Which orbitals give the best lower bound from a few operators: one C=N bond and one lone pair of 1-azabutadiene with its C2–C3–N–H9 dihedral at 30°

1-azabutadiene (C₃H₅N, SMILES C=CC=N, with its heavy atoms numbered from the left), turned about its C3–N bond so that the dihedral C2–C3–N–H9 is 30° (from 0°). Bond lengths in Å: C3–N 1.26. We keep 6 electrons in 5 localized RHF/6-31G* orbitals, and freeze the other 24. Filled in the mean field: 1 = σ(C3–N), 2 = sp(N), 3 = π(C3–N). Empty: 4 = π*(C3–N), 5 = σ*(C3–N).

Let a_p and b_p remove an up and a down electron from orbital p, and E_pq = a_p†a_q + b_p†b_q. Then H = Σ h_pq E_pq + ½ Σ (pq|rs) (E_pq E_rs − δ_qr E_ps) is defined by these rounded integrals, with h_pq = h_qp and (pq|rs) = (qp|rs) = (rs|pq). Any others are set to zero. That can drop small repulsion integrals, apart from their mean field, which we add to h. With that and the rounding, this H is only a model of the active space. Energies are in millihartree.
h11 = −3973, h22 = −3207, h33 = −2936, h44 = −2531, h55 = −2462, h12 = −147, h13 = −3, h14 = 11, h15 = 355, h23 = 8, h24 = 2, h25 = 84, h34 = 381, h35 = −4, h45 = −1
(11|11) = 843, (11|22) = 530, (11|33) = 571, (11|44) = 553, (11|55) = 741, (22|22) = 740, (22|33) = 481, (22|44) = 458, (22|55) = 526, (33|33) = 502, (33|44) = 493, (33|55) = 542, (44|44) = 530, (44|55) = 557, (55|55) = 713
(12|12) = 34, (13|13) = 71, (14|14) = 25, (15|15) = 161, (23|23) = 35, (24|24) = 35, (25|25) = 33, (34|34) = 143, (35|35) = 31, (45|45) = 43
(11|12) = −12, (11|13) = 3, (11|14) = −5, (11|15) = −50, (11|23) = 4, (11|24) = −3, (11|25) = −44, (11|34) = −35, (11|35) = 6, (22|12) = 41, (22|14) = −2, (22|15) = −122, (22|24) = 2, (22|25) = 8, (22|34) = −149, (22|35) = −5, (22|45) = 7, (33|12) = 4, (33|14) = 3, (33|15) = −40, (33|24) = 2, (33|25) = −19, (33|34) = −49, (33|35) = 5, (33|45) = 2, (44|12) = −2, (44|15) = −2, (44|23) = −2, (44|25) = −22, (44|35) = 3, (55|12) = −9, (55|13) = 3, (55|14) = −4, (55|15) = −36, (55|23) = 2, (55|24) = −2, (55|25) = −33, (55|34) = −23, (55|35) = 3
(12|14) = −2, (12|15) = −22, (12|25) = −16, (12|34) = −19, (12|35) = −2, (13|14) = −4, (13|15) = 5, (13|23) = 19, (13|24) = −26, (13|25) = −2, (13|34) = 8, (13|35) = −4, (13|45) = 49, (14|23) = −13, (14|24) = 9, (14|34) = −2, (14|35) = 27, (14|45) = 3, (15|25) = −15, (15|34) = 115, (15|35) = 2, (15|45) = −4, (23|24) = −33, (23|25) = −3, (23|34) = 3, (23|35) = −11, (23|45) = 10, (24|25) = 3, (24|34) = −6, (24|35) = 6, (24|45) = −16, (25|34) = −18, (34|35) = 2, (34|45) = −2, (35|45) = 2

E₀ is the lowest energy of this finite-basis H for 6 electrons with total spin 0. ⟨H⟩ is linear in the moments γ_pq = ⟨E_pq⟩ and Γ(pq|rs) = ⟨E_pq E_rs⟩ − δ_qr γ_ps, the spin-free one- and two-electron reduced density matrices (RDMs). As H is real, we can take the state to be real, with γ_pq = γ_qp and Γ(pq|rs) = Γ(rs|pq) = Γ(qp|sr). Minimizing ⟨H⟩ over all values of the moments that meet a chosen set of necessary conditions is a semidefinite program, and gives a lower bound (the variational 2-RDM method, or bootstrap).

Our operators are the excitations E_pq, the triplet excitations M_pq = √6 b_p†a_q, the singlet pairs S_pq = b_q a_p + b_p a_q, the triplet pairs T_pq = √6 a_q a_p, the hole pairs S† and T†, and c_p = √2 a_p and c†. The square roots only clear fractions. Averaging a state over all directions of its spin leaves γ and Γ unchanged, so we always do so, for trial states too. Then γ and Γ determine the averages of our operators' products. Normal ordering gives
⟨E_pq†E_rs⟩ = δ_pr γ_qs + Γ(qp|rs)

The N-representability conditions that we impose are:
- Sum rules, two for the number of electrons and one for the total spin: Σ γ_pp = 6, Σ_r Γ(pq|rr) = 5γ_pq and Σ_r Γ(pr|rq) = −γ_pq.
- Box bounds: 0 ≤ γ_pp ≤ 2, 0 ≤ Γ(pp|qq) ≤ 4, and any other γ is within ±1 and Γ within ±2.
- ⟨A†A⟩ ≥ 0 for each single operator A above.
- The square O†O has ⟨O†O⟩ ≥ 0 for every real combination O of the operators in a chosen basis, so that their moment matrix ⟨A†B⟩ is positive semidefinite. It has a block for each type of operator, and the constant 1 counts as type E. Complete blocks give the P (S, T), Q (S†, T†) and G (E, M) conditions.

This H is small enough to diagonalize, so we do that first. To make a trial state, we take the main kets of the exact lowest state, and optimize and round their amplitudes. This trial state, which we don't normalize, gives an upper bound. In its kets, pq creates the singlet pair a_p†b_q† + a_q†b_p†, and pp creates a_p†b_p†.
ψ = 200|11 22 33⟩ − 33|11 22 44⟩ − 11|22 33 55⟩ − 6|15 22 34⟩ − 5|11 33 44⟩ + 4|11 22 34⟩ + 4|13 22 45⟩ − 3|11 22 55⟩ + 3|11 25 34⟩ − 3|11 33 55⟩ + 3|22 44 55⟩ − 2|12 33 55⟩
Its energy is U ≈ −12151.863, and its correlation energy, counted from its first ket, is 53. The orbitals hold 1.99, 2.00, 1.94, 0.06 and 0.02 electrons, each rounded separately. By the gap we mean U minus the lower bound, and by a gain or loss a rise or fall of the lower bound. We also solve with complete blocks beforehand, and use that bound and E₀ to judge our progress and decide when to stop.

We start with these operators in the basis:
Complete blocks: M, S†, T, T†
The bound is then −12245.2.

A complete block is the same condition in any orbitals, but a few operators are not, and nor are the box bounds. We add up to 10 operators in these orbitals, and then start again in atom-centred orbitals that span the same space. To set that budget, we made a first run in each set of orbitals, not shown here. Each could go past 10 operators while its gap was still large, but had to stop once it had 22 or more. They added 10 and 10 respectively. We took the smallest number, but at least 10. At each step we look for single operators or small groups that would rule out the current minimizer, and shortlist them, mainly by cheap estimates that use ψ. We try each candidate by solving again, and keep the one that raises the bound most per operator. Those that we show or work through are picked afterwards: the winner, and a sample that favours large gains and violations. Choices are made before rounding, and ties or very near ties are broken arbitrarily. Gains, losses and computed bounds follow from the rounded gaps, so a very small gain or loss shows as zero. Moments, matrix entries, weights and other diagnostics are each rounded from unrounded values, so they can disagree in the last digits, or show as zero when small. Numbers are computed in floating point unless they are called proved. Proved bounds are rounded outwards, and the windows between them come from the printed numbers, as do percentages. By the minimizer we mean the optimal moments, taken near their analytic centre if they aren't unique.

The dual solution is a certificate: it writes ⟨H⟩ as the bound plus nonnegative terms, such as weighted squares. A term's slack is its value in ψ, so the slacks add up to the gap and show where the bound, or ψ, falls short. In a tight certificate, an operator's square can therefore have a large weight only if the operator nearly annihilates ψ. A certificate's split into squares isn't unique, so squares that we quote in different places can come from different splits. If a square averages to −v at the minimizer, forcing it up to zero should raise the bound by about kv²/2, where k is its stiffness. A new operator often gains more than that, since it allows other squares too. One extra solve gives the stiffness of every square: 1/k = gᵀ(∇²Φ)⁻¹g, where g is the gradient of that average with respect to the independent moments, and Φ = −μ Σ log det is the interior-point solver's barrier, summed over the blocks and scalar inequalities, at the central path's point with μ = gap/200.

Step 1. The gap is 93.3. We try 9 candidates, and show 5.
add | lowest eigenvector of the enlarged matrix | eigenvalue −v | eigenvector's square in ψ | k | kv²/2 | gain
E15, E34, E43 | 0.8 E15 + 0.4 E34 + 0.4 E43 | −0.25 | 0.11 | 1600 | 50 | 67.5
E15, E43 | 0.9 E15 + 0.3 E43 | −0.19 | 0.13 | 2000 | 36 | 48.4
E15, E43, E51 | 0.9 E15 + 0.3 E43 + 0.2 E51 | −0.24 | 0.14 | 1400 | 40 | 63.0
E25, E43 | E25 − 0.1 E43 | −0.021 | 0.017 | 4500 | 1.0 | 4.0
E34, E51 | 0.9 E34 + 0.3 E51 | −0.18 | 0.18 | 780 | 13 | 13.5
We keep E15 and E43. To see why E15 and E43 go together, note that E15|15 22 34⟩ = 2 E43|11 22 33⟩ and E15|13 22 45⟩ = −E43|11 22 33⟩. In ψ, |15 22 34⟩, |13 22 45⟩ and |11 22 33⟩ have amplitudes −6, 4 and 200, so they cancel in E15 + 0.08 E43. Its square averages to 0.0062 in ψ, against 0.019 for E15 alone. The new certificate has E43 in the square of E15 + 0.16 E43, with weight 558, and its cross terms with E43 supply 173 of the coefficient 230 of Γ(15|34) in ⟨H⟩.

Step 2. The gap is 44.9. We try 23 candidates, and show 4.
Slack in each block or other part of the certificate, leaving out any that rounds to zero: E 9.6, M 14.0, S† 14.5, T† 6.8.
Terms with most slack, taking at most one from each block: the square of E15 + 0.16 E43 with weight 558 has 10; the square of S11† + 0.16 S55† − 0.15 S12† + 0.11 S22† + … with weight 174 has 7; the square of M45 − 0.61 M31 − 0.47 M23 + 0.37 M24 + … with weight 34 has 6.
The off-diagonal moments that lower the minimizer's energy most, relative to ψ, are Γ(15|43) = −0.11 (0.03 in ψ; coefficient 230 in ⟨H⟩, counting every term with this moment), Γ(15|34) = −0.29 (−0.16 in ψ; coefficient 230 in ⟨H⟩), Γ(15|15) = −0.28 (−0.11 in ψ; coefficient 161 in ⟨H⟩) and Γ(34|34) = −0.45 (−0.32 in ψ; coefficient 143 in ⟨H⟩).
add | eigenvector | −v | in ψ | k | kv²/2 | gain
E25 | 0.8 E25 − 0.6 E15 − 0.2 E43 | −0.022 | 0.023 | 3700 | 0.9 | 1.8
E34 | 0.7 E15 + 0.7 E34 + 0.2 E43 | −0.16 | 0.032 | 1500 | 19 | 19.1
E44 | E15 + 0.2 E43 + 0.1 E44 | −0.0034 | 0.018 | 31000 | 0.2 | 0.6
E51 | E15 + 0.2 E43 + 0.1 E51 | −0.044 | 0.031 | 12000 | 12 | 14.6
We keep E34, which moves an electron from π*(C3–N) to π(C3–N). Since E34 puts an electron into the nearly full π(C3–N), it nearly annihilates ψ, and its square averages to only 0.068 there. The new certificate has E34 in the square of E15 + 0.3 E34 + 0.18 E43, with weight 520, and its cross terms with E34 supply 54 of the coefficient 143 of Γ(34|34) in ⟨H⟩.

Step 3. The gap is 25.78. We try 28 candidates, and show 6.
Slack by part: E 8.9, M 6.9, S† 5.7, T† 4.3.
Terms with most slack: the square of E15 + 0.3 E34 + 0.18 E43 with weight 520 has 9; the square of M15 − 0.69 M33 − 0.43 M11 − 0.18 M25 + … with weight 79 has 3.4.
(a) The minimizer has Γ(25|34) = 0.18 (0.06 in ψ; coefficient −36 in ⟨H⟩), Γ(25|52) = −0.030 (−0.013 in ψ; coefficient 33 in ⟨H⟩), γ33 = 1.94, γ44 = 0.064, γ55 = 0.035, Γ(25|43) = −0.003, Γ(34|34) = −0.32 and Γ(34|43) = −0.001. For O = E25 − 0.7 E34 − 0.2 E43,
⟨O†O⟩ = [γ55 + Γ(25|52)] + 0.49[γ44 + Γ(34|43)] + 0.04[γ33 + Γ(34|43)] − 1.4Γ(25|43) − 0.4Γ(25|34) + 0.28Γ(34|34) = 0.005 + 0.031 + 0.078 + 0.004 − 0.072 − 0.090 = −0.044, against 0.018 in ψ.
Adding E25 would give the enlarged matrix the lowest eigenvalue −0.034, whose eigenvector's square has stiffness 2500, which suggests a gain of 1.4. It gains 2.84.
(b) The minimizer has Γ(15|34) = −0.25 (−0.16 in ψ; coefficient 230 in ⟨H⟩) and Γ(15|15) = −0.23 (−0.11 in ψ; coefficient 161 in ⟨H⟩). For A = E15, B = E34, C = E43 and D = E51,
⟨A†A⟩ = γ55 + Γ(15|51) = 0.032
⟨A†B⟩ = Γ(15|43) = 0.038, ⟨B†B⟩ = γ44 + Γ(34|43) = 0.063
⟨A†C⟩ = Γ(15|34) = −0.25, ⟨B†C⟩ = Γ(34|34) = −0.32, ⟨C†C⟩ = γ33 + Γ(34|43) = 1.94
⟨A†D⟩ = Γ(15|15) = −0.23, ⟨B†D⟩ = Γ(15|34) = −0.25, ⟨C†D⟩ = Γ(15|43) = 0.04, ⟨D†D⟩ = γ11 + Γ(15|51) = 1.97
So O = A + 0.9B + 0.3C + 0.2D has ⟨O†O⟩ = −0.10, against 0.029 in ψ.
Adding E51 would give eigenvalue −0.049 and stiffness 9800, so we expect 12. It gains 13.59.
Gains from other candidates: the constant → 0.26; E25, E51 and E52 → 17.77; E33 → 0.40; E44 → 0.84.
We keep E51, which moves an electron from σ(C3–N) to σ*(C3–N).

Step 4. The gap is 12.19. We try 27 candidates, and show 6.
Terms with most slack: the square of M33 + 0.56 M11 − 0.48 M15 − 0.24 M12 + … with weight 75 has 2.0; the square of T23† + 0.25 T24† + 0.24 T13† + 0.16 T34† + … with weight 181 has 1.5.
(a) The minimizer has Γ(25|34) = 0.172 (0.06 in ψ; coefficient −36 in ⟨H⟩), γ33 = 1.93, γ44 = 0.072, γ55 = 0.023, Γ(25|43) = −0.006, Γ(25|52) = −0.018, Γ(34|34) = −0.34 and Γ(34|43) = 0.003. For O = E25 − 0.6 E34 − 0.2 E43,
⟨O†O⟩ = [γ55 + Γ(25|52)] + 0.36[γ44 + Γ(34|43)] + 0.04[γ33 + Γ(34|43)] − 1.2Γ(25|43) − 0.4Γ(25|34) + 0.24Γ(34|34) = 0.005 + 0.027 + 0.077 + 0.007 − 0.069 − 0.082 = −0.035, against 0.019 in ψ.
Adding E25 would give eigenvalue −0.037 and stiffness 2800, so we expect 1.9. It gains 3.32.
(b) The minimizer has Γ(34|55) = −0.012 (0.000 in ψ; coefficient −46 in ⟨H⟩) and Γ(34|34) = −0.337 (−0.319 in ψ; coefficient 143 in ⟨H⟩). For A = E34, B = E55, C = E43 and D = E51,
⟨A†A⟩ = γ44 + Γ(34|43) = 0.0748
⟨A†B⟩ = Γ(34|55) = −0.0124, ⟨B†B⟩ = γ55 + Γ(55|55) = 0.040
⟨A†C⟩ = Γ(34|34) = −0.3375, ⟨B†C⟩ = Γ(34|55) = −0.012, ⟨C†C⟩ = γ33 + Γ(34|43) = 1.93
⟨A†D⟩ = Γ(15|34) = −0.185, ⟨B†D⟩ = γ15 + Γ(15|55) = 0.012, ⟨C†D⟩ = Γ(15|43) = 0.043, ⟨D†D⟩ = γ11 + Γ(15|51) = 1.98
So O = A + 0.3B + 0.17C + 0.1D has ⟨O†O⟩ = −0.0043, against 0.0079 in ψ.
Adding E55 would give eigenvalue −0.0042 and stiffness 15000, so we expect 0.13. It gains 0.37.
Gains from other candidates: E11 → 0.48; E22 → 0.46; E25, E33 and E52 → 4.75; E52 → 1.99.
We keep E25, which moves an electron from σ*(C3–N) to sp(N). Since E25 puts an electron into the nearly full sp(N), it nearly annihilates ψ, and its square averages to only 0.0024 there. The new certificate has E25 in the square of E15 − 0.53 E25 + 0.19 E34 + 0.09 E51 + …, with weight 253, and its cross terms with E25 supply −24 of the coefficient −30 of Γ(15|25) in ⟨H⟩.

Step 5. The gap is 8.87. We try 26 candidates.
As a check, we then solve for each operator not yet in block E, with these gains: the constant → 0.35; E11 → 0.40; E12 → 0.17; E13 → 0.01; E14 → 0.00; E21 → 0.22; E22 → 0.39; E23 → 0.01; E24 → 0.00; E31 → 0.01; E32 → 0.01; E33 → 0.51; E35 → 0.02; E41 → 0.01; E42 → 0.01; E44 → 1.02; E45 → 0.01; E52 → 0.86; E53 → 0.00; E54 → 0.01; E55 → 0.38.
The best of these is also the best of our candidates. We keep E44, which counts the electrons in π*(C3–N).

In tables, O combines the new operators, and perhaps some already in the basis, so that its square has a negative average at the minimizer.

Steps 6 to 8, showing only what we keep:
step | gap | add | O | ⟨O†O⟩ | in ψ | gain
6 | 7.85 | E52 | E34 + 0.16 E43 + 0.1 E51 − 0.04 E52 | −0.0028 | 0.0046 | 0.80
7 | 7.05 | E22 | E34 + 0.17 E43 + 0.1 E51 − 0.04 E22 − 0.03 E52 | −0.0041 | 0.0049 | 0.52
8 | 6.53 | E13, E54 | E13 + 0.6 E54 | −0.0080 | 0.0027 | 0.92

With 10 operators added, the bound is −12157.47 and the gap is 5.61.

The sum-of-squares certificate for the conditions that we chose, rounded to rational numbers and verified in exact arithmetic, proves E₀ ≥ −12157.47. These are some of its main squares:
weight | operator | slack
503 | E15 + 0.29 E34 − 0.14 E25 + 0.13 E43 + … | 0.5
141 | E34 + 0.17 E43 − 0.12 E25 + 0.08 E51 + … | 0.3
124 | M15 + 0.3 M33 + 0.3 M11 + 0.28 M55 + … | 0.2
Note that E34|11 22 44⟩ = E43|11 22 33⟩. These kets have amplitudes −33 and 200 in ψ, so they cancel in E34 + 0.17 E43. Its square averages to 0.016 in ψ, against 0.068 for E34 alone.

With the trial state, we have proved −12157.47 ≤ E₀ ≤ −12151.86, a window of 5.61, or 11% of ψ's correlation energy. Our earlier diagonalization gave E₀ ≈ −12152.50, so the lower bound is off by 4.97 and the upper by 0.64.

Now take atom-centred orbitals. In terms of the first set of orbitals χ, they are:
1 = sp(C3→N) ≈ 0.67χ1 + 0.74χ5
2 = sp(N→C3) ≈ 0.74χ1 − 0.67χ5
3 = sp(N) ≈ χ2
4 = p(C3) ≈ 0.64χ3 + 0.77χ4
5 = p(N) ≈ 0.77χ3 − 0.64χ4
The integrals are rounded afresh, so E₀ may change a little:
h11 = −2790, h22 = −3646, h33 = −3206, h44 = −2321, h55 = −3146, h12 = −715, h13 = −37, h14 = −4, h15 = −11, h23 = −164, h24 = −8, h25 = 1, h34 = 13, h35 = 7, h45 = −127
(11|11) = 829, (11|22) = 599, (11|33) = 406, (11|44) = 622, (11|55) = 446, (22|22) = 1012, (22|33) = 649, (22|44) = 431, (22|55) = 723, (33|33) = 740, (33|44) = 321, (33|55) = 618, (44|44) = 607, (44|55) = 356, (55|55) = 698
(12|12) = 18, (13|13) = 18, (14|14) = 77, (15|15) = 6, (23|23) = 49, (24|24) = 3, (25|25) = 84, (34|34) = 3, (35|35) = 68, (45|45) = 7
(11|12) = 35, (11|13) = −61, (11|14) = 2, (11|15) = 8, (11|23) = 12, (11|25) = 2, (11|35) = 5, (11|45) = −3, (22|12) = 21, (22|13) = −10, (22|14) = 2, (22|23) = 24, (22|35) = 4, (22|45) = −7, (33|12) = −10, (33|13) = 34, (33|15) = −3, (33|23) = 25, (33|24) = 2, (33|25) = 7, (33|35) = −2, (33|45) = −17, (44|12) = 8, (44|13) = −41, (44|14) = 5, (44|15) = 6, (44|23) = 13, (44|25) = 2, (44|35) = 4, (44|45) = −10, (55|13) = 12, (55|15) = −3, (55|23) = 16, (55|25) = −5, (55|35) = −8, (55|45) = −13
(12|13) = −7, (12|23) = 2, (12|35) = 2, (12|45) = 7, (13|35) = −2, (13|45) = −2, (14|15) = 11, (14|24) = 4, (14|25) = 25, (14|34) = −9, (14|35) = 10, (15|23) = 2, (15|24) = 3, (15|25) = 7, (15|34) = −2, (15|35) = 8, (23|25) = 3, (23|35) = 3, (24|25) = 5, (24|35) = 2, (25|34) = −5, (25|35) = 39, (34|35) = −6

As before, we first diagonalize H, solve with complete blocks, and make a trial state:
ψ = 200|12 33 45⟩ + 200|22 33 45⟩ + 172|12 33 55⟩ + 164|11 33 55⟩ + 148|11 33 45⟩ + 145|22 33 55⟩ + 137|22 33 44⟩ + 107|12 33 44⟩ + 66|11 33 44⟩ + 14|14 25 33⟩ − 11|22 44 55⟩ − 9|11 22 33⟩ − 9|12 44 55⟩ − 8|13 22 55⟩ − 6|11 23 44⟩ − 6|33 44 55⟩ − 5|11 22 45⟩ − 5|11 22 55⟩ − 5|11 44 55⟩ + 5|13 22 44⟩ − 4|11 23 45⟩ + 4|11 23 55⟩ − 3|11 25 33⟩ + 3|15 22 33⟩ + 2|14 22 33⟩
Its energy is U ≈ −12157.785, and its correlation energy, counted from the determinant of its most occupied natural orbitals, is 54. The orbitals hold 0.90, 1.11, 2.00, 0.86 and 1.14 electrons, each rounded separately.

With the same starting basis, the bound is −12251.2.

Step 1. The gap is 93.4. We try 8 candidates.
Terms with most slack: the square of T14† + 0.65 T24† − 0.27 T34† − 0.2 T35† + … with weight 123 has 28; the square of S12† + 0.77 S11† + 0.71 S22† − 0.26 S23† + … with weight 102 has 13.
(a) The minimizer has Γ(11|55) = 1.38 (1.09 in ψ) and Γ(22|55) = 0.86 (1.20 in ψ). For A = E11, B = E55, C = E21 and D = E22,
⟨A†A⟩ = γ11 + Γ(11|11) = 1.14
⟨A†B⟩ = Γ(11|55) = 1.38, ⟨B†B⟩ = γ55 + Γ(55|55) = 1.55
⟨A†C⟩ = Γ(11|12) = 0.39, ⟨B†C⟩ = Γ(12|55) = 1.08, ⟨C†C⟩ = γ11 + Γ(12|21) = 1.57
⟨A†D⟩ = Γ(11|22) = 0.68, ⟨B†D⟩ = Γ(22|55) = 0.86, ⟨C†D⟩ = γ12 + Γ(12|22) = 1.45, ⟨D†D⟩ = γ22 + Γ(22|22) = 1.53
So O = A − B + 0.8C − 0.6D has ⟨O†O⟩ = −0.79, against 0.45 in ψ.
Adding E11, E21, E22 and E55 would give eigenvalue −0.26 and stiffness 1100, so we expect 37. They gain 56.4.
(b) The minimizer has Γ(11|55) = 1.38 (1.09 in ψ). For A = E55, B = E11 and C = E54,
⟨A†A⟩ = γ55 + Γ(55|55) = 1.55
⟨A†B⟩ = Γ(11|55) = 1.38, ⟨B†B⟩ = γ11 + Γ(11|11) = 1.14
⟨A†C⟩ = γ45 + Γ(45|55) = 1.46, ⟨B†C⟩ = Γ(11|45) = 0.76, ⟨C†C⟩ = γ44 + Γ(45|54) = 1.57
So O = A − 0.7B − 0.5C has ⟨O†O⟩ = −0.36, against 0.20 in ψ.
Adding E11, E54 and E55 would give eigenvalue −0.20 and stiffness 1300, so we expect 26. They gain 33.4.
Gains from other candidates: E11, E21 and E55 → 19.4; E11 and E55 → 1.0; E21, E22 and E44 → 40.6; E22 and E44 → 1.2; E22, E44 and E54 → 16.3; E22, E44, E54 and E55 → 38.9.
We keep E11, E21, E22 and E55. The operator E22 − 1.1 E21 takes an electron from the antibonding combination of sp(N→C3) and sp(C3→N), φ2 − 1.1φ1 (where φ_p is orbital p), which holds only 0.015 electrons. So its square averages to only 0.043 in ψ, against 1.7 for E22 alone. The new certificate has E22 in the square of E21 − 0.74 E22 − 0.57 E55 + 0.55 E11, with weight 217, and its cross terms with E22 supply −320 of the coefficient −1430 of γ12 in ⟨H⟩.

Step 2. The gap is 37.0. We try 27 candidates, and show 8.
Slack by part: E 17.3, M 7.7, S† 6.5, T† 5.5.
Off the diagonal, the energy is lowered most by γ23 = 0.07 (0.00 in ψ; coefficient −328 in ⟨H⟩), Γ(25|53) = −0.10 (−0.01 in ψ; coefficient 78 in ⟨H⟩) and Γ(13|33) = −0.06 (0.00 in ψ; coefficient 68 in ⟨H⟩).
add | eigenvector | −v | in ψ | k | kv²/2 | gain
E12 | 0.7 E11 + 0.4 E21 − 0.4 E12 − 0.3 E55 + … | −0.046 | 0.015 | 20000 | 21 | 20.7
E23 | 0.7 E21 − 0.5 E22 − 0.4 E55 + 0.1 E23 + … | −0.018 | 0.051 | 20000 | 3.2 | 4.3
E31 | 0.8 E31 + 0.4 E55 − 0.4 E11 − 0.3 E21 + … | −0.044 | 0.053 | 4800 | 4.6 | 4.4
E32 | 0.6 E32 + 0.5 E21 − 0.4 E55 + 0.3 E11 + … | −0.043 | 0.038 | 4700 | 4.3 | 7.5
E44 | 0.7 E22 − 0.6 E21 − 0.3 E44 + 0.1 E55 + … | −0.0063 | 0.038 | 7500 | 0.1 | 0.3
E44, E45 | 0.5 E44 + 0.5 E21 − 0.4 E45 − 0.4 E22 + … | −0.077 | 0.047 | 2200 | 6.5 | 13.4
E45 | 0.6 E11 − 0.6 E55 + 0.5 E21 − 0.2 E45 + … | −0.037 | 0.024 | 18000 | 12 | 12.3
E54 | 0.7 E55 − 0.4 E11 − 0.4 E21 − 0.3 E54 + … | −0.0044 | 0.040 | 4500 | <0.1 | 0.1
We keep E12, which moves an electron from sp(N→C3) to sp(C3→N). The operator E12 − 1.1 E11 takes an electron from the antibonding combination of sp(N→C3) and sp(C3→N), φ2 − 1.1φ1, which holds only 0.015 electrons. So its square averages to only 0.046 in ψ, against 1.6 for E12 alone. The new certificate has E12 in the square of E11 + 0.81 E21 − 0.59 E22 − 0.57 E12 + …, with weight 275, and its cross terms with E12 supply −313 of the coefficient −1430 of γ12 in ⟨H⟩.

Step 3. The gap is 16.26. We try 25 candidates, and show 8.
Terms with most slack: the square of E11 + 0.81 E21 − 0.59 E22 − 0.57 E12 + … with weight 275 has 2.2; the square of S44† + 0.76 S45† − 0.22 S13† − 0.2 S55† + … with weight 79 has 2.2; the square of T35† + 0.89 T34† − 0.23 T12† + 0.2 T24† + … with weight 106 has 1.7.
Off the diagonal, the energy is lowered most by γ23 = 0.015 (0.000 in ψ; coefficient −328 in ⟨H⟩), Γ(13|44) = 0.07 (0.02 in ψ; coefficient −82 in ⟨H⟩) and Γ(25|53) = −0.05 (−0.01 in ψ; coefficient 78 in ⟨H⟩).
add | eigenvector | −v | in ψ | k | kv²/2 | gain
E31 | 0.8 E31 − 0.5 E11 + 0.3 E55 − 0.3 E21 + … | −0.021 | 0.010 | 12000 | 2.6 | 3.10
E31, E32, E44 | 0.6 E31 + 0.5 E22 − 0.4 E32 − 0.3 E44 + … | −0.045 | 0.021 | 2900 | 2.9 | 5.94
E31, E44, E54 | 0.6 E31 − 0.4 E44 + 0.4 E22 + 0.3 E12 + … | −0.047 | 0.016 | 3400 | 3.8 | 7.12
E32 | 0.6 E32 + 0.5 E11 + 0.4 E21 − 0.3 E55 + … | −0.013 | 0.0082 | 11000 | 0.93 | 2.75
E44 | 0.7 E22 − 0.4 E44 − 0.4 E21 + 0.3 E12 + … | −0.021 | 0.0060 | 5700 | 1.3 | 2.34
E45 | 0.7 E11 + 0.5 E21 − 0.4 E55 − 0.1 E45 + … | −0.0033 | 0.0055 | 52000 | 0.28 | 0.87
E53 | 0.6 E11 + 0.5 E21 − 0.4 E22 + 0.06 E53 + … | −0.0031 | 0.0064 | 8000 | 0.04 | 0.13
E54 | 0.7 E11 − 0.5 E55 − 0.4 E12 + 0.2 E54 + … | −0.0027 | 0.0059 | 13000 | 0.05 | 0.17
We keep E31, which moves an electron from sp(C3→N) to sp(N). The new certificate has E31 in the square of E11 − 0.87 E31 + 0.62 E21 − 0.56 E12 + …, with weight 121.

Step 4. The gap is 13.16. We try 25 candidates, and show 9.
add | eigenvector | −v | in ψ | k | kv²/2 | gain
1 | 0.6 E22 − 0.4 E21 + 0.3 E12 − 0.6 + … | −0.0030 | 0.0019 | 270000 | 1.2 | 1.44
E13 | 0.8 E31 − 0.5 E11 + 0.3 E12 + 0.04 E13 + … | −0.0015 | 0.0042 | 150000 | 0.17 | 0.45
E33 | 0.7 E11 + 0.5 E21 − 0.3 E33 − 0.2 E55 + … | −0.0049 | 0.0033 | 13000 | 0.16 | 0.49
E34 | 0.6 E11 + 0.4 E21 − 0.3 E12 − 0.3 E34 + … | −0.0021 | 0.0057 | 8800 | 0.02 | 0.09
E44 | 0.7 E22 − 0.4 E44 − 0.4 E21 + 0.3 E12 + … | −0.024 | 0.0066 | 5800 | 1.7 | 2.76
E44, E45, E54 | 0.6 E44 − 0.5 E22 + 0.3 E54 − 0.3 E55 + … | −0.049 | 0.0052 | 2900 | 3.5 | 5.91
E45 | 0.7 E11 + 0.4 E21 − 0.4 E55 − 0.1 E45 + … | −0.0026 | 0.0055 | 71000 | 0.24 | 0.64
S11, S44, S45 | 0.9 S44 − 0.5 S45 + 0.03 S11 | −0.0056 | 0.0094 | 3300 | 0.05 | 0.07
S44, S45 | 0.9 S44 − 0.5 S45 | −0.0052 | 0.010 | 3200 | 0.04 | 0.06
We keep E44, which counts the electrons in p(C3).

Steps 5 and 6, showing only what we keep:
step | gap | add | O | ⟨O†O⟩ | in ψ | gain
5 | 10.40 | E45, E54 | E55 − 0.7 E44 − 0.7 E54 + 0.5 E45 − 0.32 E11 | −0.034 | 0.015 | 3.15
6 | 7.25 | E23 | E55 − 0.8 E44 − 0.76 E54 + 0.5 E45 − 0.27 E11 − 0.1 E23 | −0.0086 | 0.0070 | 1.01

With 10 operators added, the bound is −12164.03 and the gap is 6.24.

The sum-of-squares certificate for the conditions that we chose, rounded to rational numbers and verified in exact arithmetic, proves E₀ ≥ −12164.03. These are some of its main squares:
weight | operator | slack
180 | E22 − 0.79 E21 − 0.76 E11 + 0.69 E12 + … | 0.5
148 | M22 + 0.49 M44 + 0.44 M11 + 0.41 M55 + … | 0.3
63 | M11 − 0.58 M12 + 0.54 M21 + 0.47 M55 + … | 0.3
The operator E21 − 0.9 E22 takes an electron from the antibonding combination of sp(C3→N) and sp(N→C3), φ1 − 0.9φ2, which holds only 0.015 electrons. So its square averages to only 0.036 in ψ, against 1.4 for E21 alone.

With the trial state, we have proved −12164.03 ≤ E₀ ≤ −12157.78, a window of 6.25, or 12% of ψ's correlation energy. Our earlier diagonalization gave E₀ ≈ −12158.00, so the lower bound is off by 6.03 and the upper by 0.22.

Each set of orbitals has its own trial state, and complete blocks would leave them gaps of 2.151 and 1.696. So to compare them, we give how far each gap is above that:
operators added, at most | localized orbitals | atom-centred orbitals
0 | 91.1 | 91.7
2 | 42.7 | 91.7
4 | 10.04 | 35.3
6 | 5.70 | 11.46
8 | 4.38 | 8.70
10 | 3.46 | 4.54